The 5gφ level of LiH³⁺ at R = 10 bohr

An electron in ℝ³ has H = −½Δ − 3/r_A − 1/r_B in atomic units, with A and B fixed 10 apart. In ξ = (r_A+r_B)/10 and η = (r_B−r_A)/10, 5gφ has axial angular momentum m = 3, no node in ξ and one node in η. We enclose the 5gφ eigenvalue E.

Bounds are rounded outwards (lower ones down, upper ones up). Gaps and percentages come from the printed numbers, unless stated otherwise.

At R = 0 the level is the 5g state of charge 4, at −8/25. 4fφ and 5gφ never cross, so at large R they end at −9/32 (n = 4 on A) and −9/50 (n = 5 on A), 5gφ with parabolic numbers n₁ = 0, n₂ = 1.

With E = −(1/50)p², 2r_Ar_B(H−E) splits into
X = −∂(ξ²−1)∂ + 9/(ξ²−1) + p²(ξ²−1) − 40ξ on ξ > 1 and Y = −∂(1−η²)∂ + 9/(1−η²) + p²(1−η²) − 20η on |η| < 1.
Let α be X's lowest eigenvalue, and β Y's second. Both grow with p, and they cancel at the p of 5gφ. So any p and λ with α ≥ λ ≥ −β prove E ≥ −(1/50)p², and the reverse inequalities prove the reverse.

For a lower bound take p = 3.73 and λ = −29.3, and put ν = 40/2p = 2000/373 and x = 7.46(ξ−1). Expand in Laguerre functions, f = x^(3/2) e^(−x/2) Σ cₖLₖ⁽³⁾(x), whose squared norms go as the binomials C(k+3,3). X is the diagonal 14.92(k+2) − ν(ν−1) − 40, plus D†D with D = x d/dx + x/2 − 1627/373, minus 33.57/(x+14.92). D†D is a sum of squares that link neighbouring k. The last term is −9/4 plus more squares, since f²x/(x+14.92) is the minimum of (f−d)² + xd²/14.92 over a second series d with coefficients dₖ. Dropping the squares that reach k ≥ 3 can only lower X + 29.3. It leaves a diagonal tail ≥ 38.2 and this form, exact in the proof and rounded here:
−6.498c₀² + 33.69c₁² + 233.4c₂² + (2.862c₀ + 4c₁)² + 4(1.862c₁ + 5c₂)² + 2.25(c₀ − d₀)² + 9(c₁ − d₁)² + 22.5(c₂ − d₂)² + 0.6032(d₀ − d₁)² + 3.016(d₁ − d₂)².
Gaussian elimination, here and below on the exact form, gives the pivots 2.85 (d₀), 2.17 (c₀), 12.4 (d₁), 8.71 (c₁), 24.5 (d₂), 187 (c₂). Each negative one counts an eigenvalue under λ, and with no negative pivot, α ≥ −29.3.

On series Σ (2l+1)uₗPₗ⁽³⁾(η) of associated Legendre functions, Y − 29.3 has the form Σ C(l+3,6)[(2l+1)(l²+l−49.3)uₗ² + 20(l+4)(uₗ−uₗ₊₁)² + 13.9129(l+4)(l+5)(uₗ−uₗ₊₂)²/(2l+3)]. Dropping the squares that reach l ≥ 10 leaves a tail ≥ 60.7 and this symmetric 7×7 band matrix:
l | diagonal | to l+1 | to l+2 | pivot
3 | −34.53 | −140 | −86.57 | −34.5
4 | 51.56 | −1120 | −637.5 | 619
5 | 2999 | −5040 | −2697 | 2261
6 | 23076 | −16800 | −8570 | 7378
7 | 109488 | −46200 | −22686 | 29785
8 | 343936 | −110880 | – | 151155
9 | 848095 | – | – | 646120
With one negative pivot, β ≥ 29.3 and E ≥ −(1/50)(3.73)² ≥ −0.2783.

For an upper bound keep every square, but set the coefficients with k ≥ 3 or l ≥ 10 to zero, which can only raise α and β. At p = 3.7, λ = −29.5 and ν = 200/37, X + 29.5 gives
−6.963c₀² + 31.35c₁² + 226.4c₂² + (2.905c₀ + 4c₁)² + 4(1.905c₁ + 5c₂)² + 10(0.9054c₂)² + 2.25(c₀ − d₀)² + 9(c₁ − d₁)² + 22.5(c₂ − d₂)² + 0.6081(d₀ − d₁)² + 3.041(d₁ − d₂)² + 9.122d₂²,
which is about −3.7 at (d₀, c₀, d₁, c₁, d₂, c₂) = (8, 11, −1, −2, 0, 0), so α < −29.5. Y − 29.5 gives Σ C(l+3,6)[(2l+1)(l²+l−49.5)uₗ² + 20(l+4)(uₗ−uₗ₊₁)² + 13.69(l+4)(l+5)(uₗ−uₗ₊₂)²/(2l+3)]:
l | diagonal | to l+1 | to l+2 | pivot
3 | −37.32 | −140 | −85.18 | −37.3
4 | 28.75 | −1120 | −627.3 | 554
5 | 2893 | −5040 | −2654 | 1931
6 | 22710 | −16800 | −8433 | 3687
7 | 108452 | −46200 | −22323 | −64326
8 | 394158 | −110880 | – | 540803
9 | 1.194×10⁶ | – | – | 1.19×10⁶
With 2 negative pivots, β < 29.5 and E < −0.2738.

Keeping N Laguerre and L Legendre terms, and tuning p, gives these bounds on E. The spreads are the distances between the two bounds on α, and on β, at the true p.
N | L | α spread | β spread | lower | upper | gap/(−E) | time
0 | 0 | – | – | −0.765 | none | – | 5 ms
2 | 3 | 0.5 | 10 | −0.355 | −0.262 | 34% | 8 ms
2 | 5 | 0.5 | 2 | −0.296 | −0.275 | 7.6% | 7 ms
3 | 7 | 0.003 | 0.02 | −0.27678 | −0.27661 | 0.061% | 7 ms
4 | 9 | 2×10⁻⁷ | 7×10⁻⁵ | −0.27662269 | −0.27662220 | 0.00018% | 8 ms
4 | 11 | 2×10⁻⁷ | 1×10⁻⁷ | −0.2766222212 | −0.2766222190 | 8.0×10⁻⁷% | 8 ms
The first row, with no squares, solves 8p + 20/p − 400/p² = 42.25. With long cuts but one whole group of squares omitted, the bound is −0.445 without 20(1−η) (61% too low), −0.399 without p²(1−η²) (44% too low), −0.313 without D†D (13% too low) and −0.2806 without the differences of the dₖ (1.4% too low).

Uncertified, the eigenfunctions of X and Y for 5gφ have ⟨ξ⟩ = 1.760, ⟨ξ²⟩ = 3.226, ⟨η⟩ = 0.168 and ⟨η²⟩ = 0.214. So ⟨1/r_A⟩ = (1/5)(1.760 + 0.168)/(3.226 − 0.214) = 0.128, ⟨1/r_B⟩ = (1/5)(1.760 − 0.168)/(3.226 − 0.214) = 0.106. Their unrounded values give ⟨−½Δ⟩ = 0.213 and, by the virial theorem, dE/dR = 0.0063.

Going through the components of 5g, cuts that reach a gap of 0.01% before rounding give:
level | ξ, η nodes | p | N | L | E
5gσ | 0, 4 | 4.8 | 3 | 12 | [−0.45844, −0.45840]
5gπ | 0, 3 | 4.3 | 4 | 11 | [−0.36292, −0.36291]
5gδ | 0, 2 | 3.9 | 4 | 9 | [−0.30470, −0.30467]
5gφ | 0, 1 | 3.7 | 4 | 8 | [−0.27664, −0.27662]
5gγ | 0, 0 | 3.6 | 3 | 7 | [−0.26097, −0.26095]
This proves 5gσ < 5gπ < 5gδ < 5gφ < 5gγ.